Raising a 2-RDM bound without knowing the answer: the valence electrons of MgN⁻ at 3.50 Å

MgN⁻, with its nuclei 3.50 Å apart along z. We keep 8 electrons in 8 localized RHF/cc-pVTZ orbitals, and freeze the other 12. Filled in the mean field: 1 = s(N), 2 = s(Mg), 3 = px(N), 4 = py(N). Empty: 5 = px(Mg), 6 = py(Mg), 7 = pz(Mg), 8 = pz(N).

H = Σ h_pq E_pq + ½ Σ (pq|rs)(E_pq E_rs − δ_qr E_ps), where E_pq = a_p†a_q + b_p†b_q, and a and b annihilate up and down electrons. Our bounds are for this finite model, defined by these rounded integrals, with h_pq = h_qp, (pq|rs) = (qp|rs) = (rs|pq) and all others zero. Repulsion integrals under 4 were replaced by their mean field. All energies are in millihartree.
h11 = −3686, h22 = −1212, h33 = −3027, h44 = −3027, h55 = −1124, h66 = −1124, h77 = −1267, h88 = −3314, h12 = −36, h17 = 157, h18 = 28, h27 = −206, h28 = 89, h35 = 277, h46 = 277, h78 = 13
(11|11) = 660, (11|22) = 137, (11|33) = 598, (11|44) = 598, (11|55) = 150, (11|66) = 150, (11|77) = 179, (11|88) = 670, (22|22) = 274, (22|33) = 137, (22|44) = 137, (22|55) = 249, (22|66) = 249, (22|77) = 249, (22|88) = 139, (33|33) = 583, (33|44) = 527, (33|55) = 150, (33|66) = 148, (33|77) = 176, (33|88) = 587, (44|44) = 583, (44|55) = 148, (44|66) = 150, (44|77) = 176, (44|88) = 587, (55|55) = 251, (55|66) = 223, (55|77) = 228, (55|88) = 152, (66|66) = 251, (66|77) = 228, (66|88) = 152, (77|77) = 262, (77|88) = 182, (88|88) = 735
(13|13) = 119, (14|14) = 119, (17|17) = 5, (18|18) = 136, (25|25) = 54, (26|26) = 54, (27|27) = 51, (34|34) = 28, (35|35) = 11, (38|38) = 32, (46|46) = 11, (48|48) = 32, (56|56) = 14, (57|57) = 15, (67|67) = 15
(11|12) = 4, (11|17) = −40, (11|27) = 36, (11|28) = −18, (11|35) = −68, (11|46) = −68, (11|78) = 7, (22|17) = 4, (22|18) = −14, (22|27) = −7, (22|28) = 6, (22|35) = 10, (22|46) = 10, (33|12) = 4, (33|17) = −34, (33|27) = 35, (33|28) = −16, (33|35) = −65, (33|46) = −57, (33|78) = 5, (44|12) = 4, (44|17) = −34, (44|27) = 35, (44|28) = −16, (44|35) = −57, (44|46) = −65, (44|78) = 5, (55|18) = −13, (55|27) = 7, (55|28) = 5, (55|35) = 9, (55|46) = 6, (66|18) = −13, (66|27) = 7, (66|28) = 5, (66|35) = 6, (66|46) = 9, (77|17) = 4, (77|18) = −23, (77|27) = 18, (77|35) = 5, (77|46) = 5, (88|12) = 4, (88|17) = −41, (88|27) = 37, (88|28) = −20, (88|35) = −66, (88|46) = −66, (88|78) = 9
(12|18) = −5, (13|15) = −18, (13|25) = 5, (13|37) = −6, (13|57) = 6, (14|16) = −18, (14|26) = 5, (14|47) = −6, (14|67) = 6, (17|35) = 6, (17|46) = 6, (18|27) = −7, (18|78) = −9, (23|25) = 5, (24|26) = 5, (25|57) = 7, (26|67) = 7, (34|36) = −4, (34|45) = −4, (35|46) = 9, (38|58) = −5, (48|68) = −5

We want a good lower bound on the energy E of the lowest singlet, and will compare with a trial state only at the end. The variational 2-RDM (two-electron reduced density matrix) lower bound, or bootstrap, is a semidefinite program. Its unknowns are the one- and two-body moments (expectation values), and it minimizes ⟨H⟩ under conditions that the true state meets. The moments that it finds, the minimizer, need not be those of any state. They can be taken real, and averaged over spin rotations and the changes of orbitals' signs that leave H unchanged. We start with the sum rules ⟨N⟩ = 8, ⟨E_pq N⟩ = 8⟨E_pq⟩ and ⟨S²⟩ = 0, and with ⟨O†O⟩ ≥ 0 for every O that removes two electrons (the P condition), adds two (Q) or moves one (G). At each step we try further conditions, going on to larger ones, up to a limit, if none gains much. We shortlist them by their results, and from that list keep the cheapest that gains at least three quarters as much as the best.

For orbital 1, say, α1 = a1†a1, β1 = b1†b1, α1′ = 1 − α1, n1 = E11, m1 = 2 − n1, q1 = n1 − 1, S1 is its spin, and z1 and s1 project on zero and single occupation. Numbers are computed in floating point unless they are called proved. Proved bounds are rounded outwards. Unproved energies and gains can be off by 1 in their last digit, as we round them so that they add up. Working uses the printed numbers, an expectation value given without working uses the unrounded moments, and a 0 may be a small number rounded.

Step 1. P, Q and G give −11902.195. We show a few of the moments, rounded, in units of 10⁻⁴.
moment | meaning | minimizer
m3 | holes in px(N) | 6571
m4 | holes in py(N) | 6571
m2 | holes in s(Mg) | 6334
m2m3 | holes in s(Mg) times holes in px(N) | 5557
m2m4 | holes in s(Mg) times holes in py(N) | 5557
m3n5 | holes in px(N) times electrons in px(Mg) | 5140
S2·S8 | spin correlation of s(Mg) and pz(N) | −3080
S3·S5 | spin correlation of px(N) and px(Mg) | −1906
S4·S6 | spin correlation of py(N) and py(Mg) | −1906
E64E35 | electrons from py(N) to py(Mg) and from px(Mg) to px(N) | 4224
E53E64 | electrons from px(N) to px(Mg) and from py(N) to py(Mg) | −3864
E63E54 | electrons from px(N) to py(Mg) and from py(N) to px(Mg) | 3638

Erdahl's T1 condition is ⟨O†O + OO†⟩ ≥ 0 for any sum O of products of three annihilators. The three-body terms cancel. T2 is like T1, but for products of a creator followed by two annihilators. The negative eigenvalues of the whole T1 matrix, over spin orbitals, add up to −27098 in those units, with most weight on products of the orbitals 258 (8%), 268 (8%), 278 (8%) and 345 (7%). Those of T2 add up to −111655, led by 2†34 (3%), 2†28 (3%), 3†25 (2%) and 4†26 (2%).

To find the numbered tests, we scan thousands of simple inequalities at the minimizer, and pick a few that it breaks, favouring short ones with a large estimated gain.

(1) This tests the amplitude for moving an electron from pz(N) to pz(Mg) with the T2 operators u = b7†a7a8, v = b2†a2a8 and w = b8†a7a8, writing (u,v) for ⟨u†v + vu†⟩.
(u,u) = ⟨α7β7′α8 + α7′β7α8′⟩ = ⟨β7 − α7β7 + α7α8 − β7α8⟩ = 1335 − 235 + 21 − 1137 = −16, which is already impossible
(v,v) = ⟨α2β2′α8 + α2′β2α8′⟩ = ⟨α2′ − α2′β2′ − α2′α8 + β2′α8⟩ = 3167 − 987 − 3021 + 968 = 127
(w,w) = ⟨α7α8β8′ + α7′α8′β8⟩ = ⟨β8 + α7α8 − α7β8 − α8β8⟩ = 4574 + 21 − 1137 − 889 = 2569
(u,v) = ⟨−a2†b7†b2a7⟩ = 244
(u,w) = ⟨b7†b8 − b7†b8α7 − b7†b8α8⟩ = −1313 − (−19) − (−800) = −494
(v,w) = ⟨−a7†b2†b8a2⟩ = 183
For O = 5u − 3v + w, (O,O) = 25(−16) + 9(127) + 2569 − 30(244) + 10(−494) − 6(183) = −10046, which is impossible.

(2) X = α7 + α8 − α2′ takes integer values, so X(X − 1) ≥ 0.
⟨½X(X − 1)⟩ = ⟨α2′ − α2′α7 − α2′α8 + α7α8⟩ = 3167 − 548 − 3021 + 21 = −381, which is impossible.

(3) X = m3 + m4 − q8 − 1, or 4 less the electrons in px(N), py(N) and pz(N), takes integer values, so X² ≥ X.
⟨X⟩ = ⟨m3 + m4 − q8 − 1⟩ = 6571 + 6571 − (−851) − 10000 = 3993
⟨X²⟩ = ⟨2 − m3 − m4 + 2 q8 + 2 z3 + 2 z4 − s8 + 2 m3m4 − 2 m3q8 − 2 m4q8⟩ = 20000 − 6571 − 6571 + 2(−851) + 2(1195) + 2(1195) − 7371 + 2(1222) − 2(437) − 2(437) = 3261
⟨½X(X − 1)⟩ = ½(3261) − ½(3993) = −366, which is impossible.

Braces limit O to some orbitals. Three sets in braces give the orbitals for each of O's three factors. Doublet or quartet limits O to that spin. We can ask that a few orbitals have a positive reduced density matrix, with only the electron numbers and spins that the other orbitals can complete. Its higher moments are new unknowns, shared with any other condition on those orbitals.
A condition's cost is its number of Lagrange multipliers: one for an equation or inequality, and r(r + 1)/2 for each spin block with r rows, which makes 6304 for P, Q and G. Its least eigenvalue is that of its matrix at the current minimizer, in the moments' units, with a row for each distinct product of operators. Its gain is the rise in the bound when we add it and solve again. A density matrix has a row for each allowed state. Higher moments are chosen to make the least eigenvalue as large as possible, even where kept conditions share them.
To search for good orbitals for a type of condition, we estimate the gains of many choices, solve with up to three of the most promising, and list the best. Other candidates may just take the orbitals of a numbered test. In all we solve with 14 conditions, and list 10.
condition | cost | least eigenvalue | gain
(3) alone | 1 | – | 1.135
(1) with any coefficients | 6 | −289 | 0.758
quartet T2 on {2,7,8} | 45 | −387 | 1.114
(2) for every choice of orbitals | 56 | – | 0.776
T2 on {2,7,8}†{8}{2,7} | 99 | −317 | 0.915
density matrix of {3,4,8} | 105 | −7.6 | 1.135
T1 on {2,6,7,8} | 220 | −441 | 1.272
density matrices of {2,5,8}, {2,6,8} and {2,7,8} | 315 | −44 | 3.287
T1 on {4,8}{2,7,8}{6,7,8} | 345 | −609 | 1.211
T2 on {4,6}†{2,8}{2,3,5,7,8} | 633 | −809 | 1.499
We keep the density matrices of {2,5,8}, {2,6,8} and {2,7,8}, and the bound rises to −11898.908.

Step 2. From here on we mostly pick moments that have changed a lot, or that a test below depends on.
moment | meaning | last minimizer | minimizer
z1 | s(N) empty | 30 | 35
z3 | px(N) empty | 1195 | 898
S2·S3 | spin correlation of s(Mg) and px(N) | −1087 | −1601
S2·S4 | spin correlation of s(Mg) and py(N) | −1087 | −1601
E53 | an electron from px(N) to px(Mg) | 1668 | 1885

The negative eigenvalues of T1 add up to −14506, led by 348 (8%), 258 (7%), 268 (7%) and 256 (6%). Those of T2 add up to −71669, led by 2†34 (4%), 3†26 (2%), 4†25 (2%) and 5†35 (2%).

(4) X = 2 m1 + m3 + m4 − q8 − 1 takes integer values, so X² ≥ X.
⟨X⟩ = ⟨2 m1 + m3 + m4 − q8 − 1⟩ = 2(82) + 6477 + 6477 − (−888) − 10000 = 4006
⟨X²⟩ = ⟨2 − m3 − m4 + 2 q8 + 8 z1 + 2 z3 + 2 z4 − s8 + 4 m1m3 + 4 m1m4 − 4 m1q8 + 2 m3m4 − 2 m3q8 − 2 m4q8⟩ = 20000 − 6477 − 6477 + 2(−888) + 8(35) + 2(898) + 2(898) − 7140 + 4(39) + 4(39) − 4(67) + 2(2043) − 2(639) − 2(639) = 3576
⟨½X(X − 1)⟩ = ½(3576) − ½(4006) = −215, which is impossible.

(5) This tests the amplitude for moving an electron from s(N) to pz(N) with the T2 operators u = b1†a1a8 and v = b7†a1a7.
(u,u) = ⟨α1β1′α8 + α1′β1α8′⟩ = ⟨α1′ − α1′β1′ − α1′α8 + β1′α8⟩ = 41 − 35 − 38 + 37 = 5
(v,v) = ⟨α1α7β7′ + α1′α7′β7⟩ = ⟨α7 − α1′α7 + α1′β7 − α7β7⟩ = 1269 − 36 + 24 − 165 = 1092
(u,v) = ⟨−a8†b7†b1a7⟩ = 114
For O = 12u − v, (O,O) = 144(5) + 1092 − 24(114) = −924, which is impossible.

We solve with 25 conditions, and list 12. From a long list like this one we also drop some at random, but never the best of all.
condition | cost | least eigenvalue | gain
(4) alone | 1 | – | 0.272
(5) with any coefficients | 3 | −7.2 | 0.054
T2 on {1,7}†{1}{7,8} | 46 | −12 | 0.113
density matrices of {1,2,7}, {1,4,7} and {1,7,8} | 315 | −1.5 | 0.359
T2 on {4,6}†{3,5}{2,7,8} | 378 | −701 | 0.770
T2 on {4,6}†{2,8}{2,3,5,7,8} | 633 | −622 | 0.576
T1 on {2,3,5,7,8} | 875 | −403 | 0.360
density matrix of {2,3,4,8} | 945 | −12 | 3.215
quartet T2 on {2,4,5,6,7,8}†{2,4,5,6}{3,4,5,6} | 1830 | −506 | 0.955
T1 on {2,3,4,5,6,8} | 2695 | −589 | 1.770
T1 on {2,3,4,5,8}{2,3,4,5,8}{3,4,5,6,7,8} | 4560 | −617 | 2.323
T2 on {2,3,5,8}†{4,6}{2,3,4,5,7,8} | 5268 | −766 | 1.558
We keep the density matrix of {2,3,4,8}, and the bound rises to −11895.693.

Step 3.
moment | meaning | last minimizer | minimizer
z1 | s(N) empty | 35 | 49
S1·S7 | spin correlation of s(N) and pz(Mg) | −17 | −21
S3·S8 | spin correlation of px(N) and pz(N) | 667 | 226
S4·S8 | spin correlation of py(N) and pz(N) | 667 | 226
E53 | an electron from px(N) to px(Mg) | 1885 | 2059

The negative eigenvalues of T1 add up to −9539, led by 225 (6%), 226 (6%), 235 (5%) and 246 (5%).

(6) W = S1·S7 − S1·S3 vanishes unless s(N) has an unpaired electron. If only orbital 7 has one too, W ≥ −¾, and if only 3 has, W ≥ −¼. If both have, W is 0 in the quartet and ±½√3 in the doublets. So, rounding down, W ≥ −⅞ s1.
⟨⅞ s1 + S1·S7 − S1·S3⟩ = ⅞(10) + (−21) − 6 = −18.25, which is impossible.

We solve with 5 conditions, and list 4.
condition | cost | least eigenvalue | gain
(6) alone | 1 | – | 0.047
density matrices of {1,2,7,8} and {3,4,5,6} | 1890 | −7.1 | 3.209
T1 on {2,5,6,7,8}{2,3,4,6,7,8}{3,4,5,6,7,8} | 6735 | −522 | 2.672
T1 on {2,3,4,5,6,7,8} | 6958 | −551 | 2.804
We keep the density matrices of {1,2,7,8} and {3,4,5,6}, and the bound rises to −11892.484.

Step 4.
moment | meaning | last minimizer | minimizer
s8 | pz(N) singly occupied | 7317 | 6636
S3·S8 | spin correlation of px(N) and pz(N) | 226 | 468
S4·S8 | spin correlation of py(N) and pz(N) | 226 | 468
E83² | a pair from px(N) to pz(N) | −891 | −1573
E84² | a pair from py(N) to pz(N) | −891 | −1573

The negative eigenvalues of T1 add up to −4287, led by 225 (13%), 226 (13%), 388 (9%) and 488 (9%).

(7) This tests the amplitude for moving a pair from py(N) to pz(N) with the T1 operators u = a4b4a6, v = a3b3a6, w = b3a4a5 and x = a6a8b8.
(u,u) = ⟨α4β4α6 + α4′β4′α6′⟩ = ⟨α6 + α4′β4′ − α4′α6 − β4′α6⟩ = 220
(v,v) = ⟨α3β3α6 + α3′β3′α6′⟩ = ⟨α6 + α3′β3′ − α3′α6 − β3′α6⟩ = 1409
(w,w) = ⟨β3α4α5 + β3′α4′α5′⟩ = ⟨α5 + β3′α4′ − β3′α5 − α4′α5⟩ = 1407
(x,x) = ⟨α6α8β8 + α6′α8′β8′⟩ = ⟨1 − α6 − α8 − β8 + α6α8 + α6β8 + α8β8⟩ = 2576
(u,v) = ⟨a4†b4†b3a3⟩ = 77
(u,w) = ⟨−a6†b4†b3a5⟩ = 78
(u,x) = ⟨a8†b8†b4a4⟩ = −786
(v,w) = ⟨−a3†a6†a5a4⟩ = 1095
(v,x) = ⟨a8†b8†b3a3⟩ = −786
(w,x) = 0
For O = 5u + 2v − 2w + 2x, (O,O) = 25(220) + 4(1409) + 4(1407) + 4(2576) + 20(77) − 20(78) + 20(−786) − 8(1095) + 8(−786) − 8(0) = −3720, which is impossible.

We solve with 5 conditions, and list 4.
condition | cost | least eigenvalue | gain
T1 on {5,6}{3,4,8}{3,4,8} | 192 | −122 | 0.106
density matrices of {1,2,3}, {1,2,4}, {1,2,5} and {1,2,6} | 420 | 0.17 | 0.000
T1 on {2,4,5,6,8}{3,4,5,6,7}{2,3,5,6,7,8} | 6516 | −435 | 2.141
T1 on {2,3,4,5,6,7,8} | 6958 | −435 | 2.232
We keep T1 on {2,4,5,6,8}{3,4,5,6,7}{2,3,5,6,7,8}, and the bound rises to −11890.343.

Step 5.
moment | meaning | last minimizer | minimizer
m2 | holes in s(Mg) | 6455 | 6983
q8 | excess electrons in pz(N) | −1479 | −793
s8 | pz(N) singly occupied | 6636 | 7351
E64 | an electron from py(N) to py(Mg) | 1813 | 1803
E78 | an electron from pz(N) to pz(Mg) | −2434 | −2734

The negative eigenvalues of T1 add up to −589, led by 388 (14%), 378 (6%), 258 (5%) and 237 (5%). Those of T2 add up to −10048, led by 6†46 (4%), 5†35 (4%), 2†24 (4%) and 2†28 (4%).

T2′ extends T2 by letting each of its two squares add its own single annihilators, on any of the same orbitals, to O.
We solve with 7 conditions, and list 5.
condition | cost | least eigenvalue | gain
density matrices of {1,2,3}, {1,2,4}, {1,2,5} and {2,4,6} | 420 | −7.9 | 0.495
quartet T2 on {2,4,6,7,8} | 1275 | −157 | 0.241
T1 on {3,5,7,8}{1,2,3,5,8}{1,2,5,7,8} | 2556 | −45 | 0.040
all of T1 | 15792 | −105 | 0.340
T2′ on {2,4,5,6,7}†{2,3,4,7,8}{2,5,6,7,8} | 28650 | −281 | 2.678
We keep T2′ on {2,4,5,6,7}†{2,3,4,7,8}{2,5,6,7,8}, and the bound rises to −11887.665.

Step 6.
moment | meaning | last minimizer | minimizer
q8 | excess electrons in pz(N) | −793 | −1120
S3·S7 | spin correlation of px(N) and pz(Mg) | −503 | −347
S3·S8 | spin correlation of px(N) and pz(N) | 408 | 607
E83² | a pair from px(N) to pz(N) | −1058 | −1370
E63E54 | electrons from px(N) to py(Mg) and from py(N) to px(Mg) | −48 | 1049

The negative eigenvalues of T1 add up to −284, led by 137 (15%), 147 (12%), 158 (10%) and 168 (9%). Those of T2 add up to −4849, led by 5†35 (5%), 2†23 (3%), 2†28 (3%) and 7†37 (2%).

condition | cost | least eigenvalue | gain
density matrices of {1,2,3}, {1,2,4}, {1,2,5} and {2,4,6} | 420 | −5.1 | 0.368
all of T1 | 15792 | −43 | 0.165
T2 on {1,3,5,7,8}†{1,2,3,5,7}{1,2,3,5,8} | 17385 | −52 | 0.155
quartet T2 | 25200 | −87 | 0.531
We keep quartet T2, and the bound rises to −11887.134.

We stop here, as the conditions' gains have become small next to their total so far.

How much is still missing? The bound has risen by 15.061, while the sum of T2's negative eigenvalues, in units of 10⁻³, has gone from −11165 to −222. But that sum can't see what T2 itself misses, so a small one doesn't mean a small gap. To know, we need an upper bound.
A configuration lists the number of electrons in each orbital. The upper bound comes from a trial state, here an equal mixture of the two degenerate lowest singlet eigenvectors, at −11852.975. Its main configurations, with their weights rounded down, are 21111011 23.1%, 21110111 23.1%, 21111002 8.9%, 21110102 8.9%, 22210001 6.9%, 22120001 6.9%. So the gap was 49.220 and is now 34.159, with 31% of it closed.

These six additions cost 63516. Leaving out each addition in turn would lose 0.000, 1.838, 1.236, 0.841, 1.821 and 0.531. So the density matrices of {2,5,8}, {2,6,8} and {2,7,8} could now be dropped. For comparison, P, Q and G would leave 42.903 with all of T1 at a cost of 15792, or 30.792 with all of T2′ at a cost of 164856.

For the conditions that we kept, the Lagrange multipliers write H as a constant plus terms with nonnegative expectation values (a sum-of-squares certificate, too long to print). Rounding them and the trial state, checking in exact arithmetic and rounding the result outwards proves −11887.134 ≤ E ≤ −11852.975.
Evaluating the certificate in the trial state shows where the remaining gap is, rounded so as to add up: 1.284 in P, 0.240 in Q, 14.673 in G, 0.031 in the density matrices of {2,5,8}, {2,6,8} and {2,7,8}, 2.413 in the density matrix of {2,3,4,8}, 2.998 in the density matrices of {1,2,7,8} and {3,4,5,6}, 1.806 in T1 on {2,4,5,6,8}{3,4,5,6,7}{2,3,5,6,7,8}, 5.703 in T2′ on {2,4,5,6,7}†{2,3,4,7,8}{2,5,6,7,8} and 5.011 in quartet T2.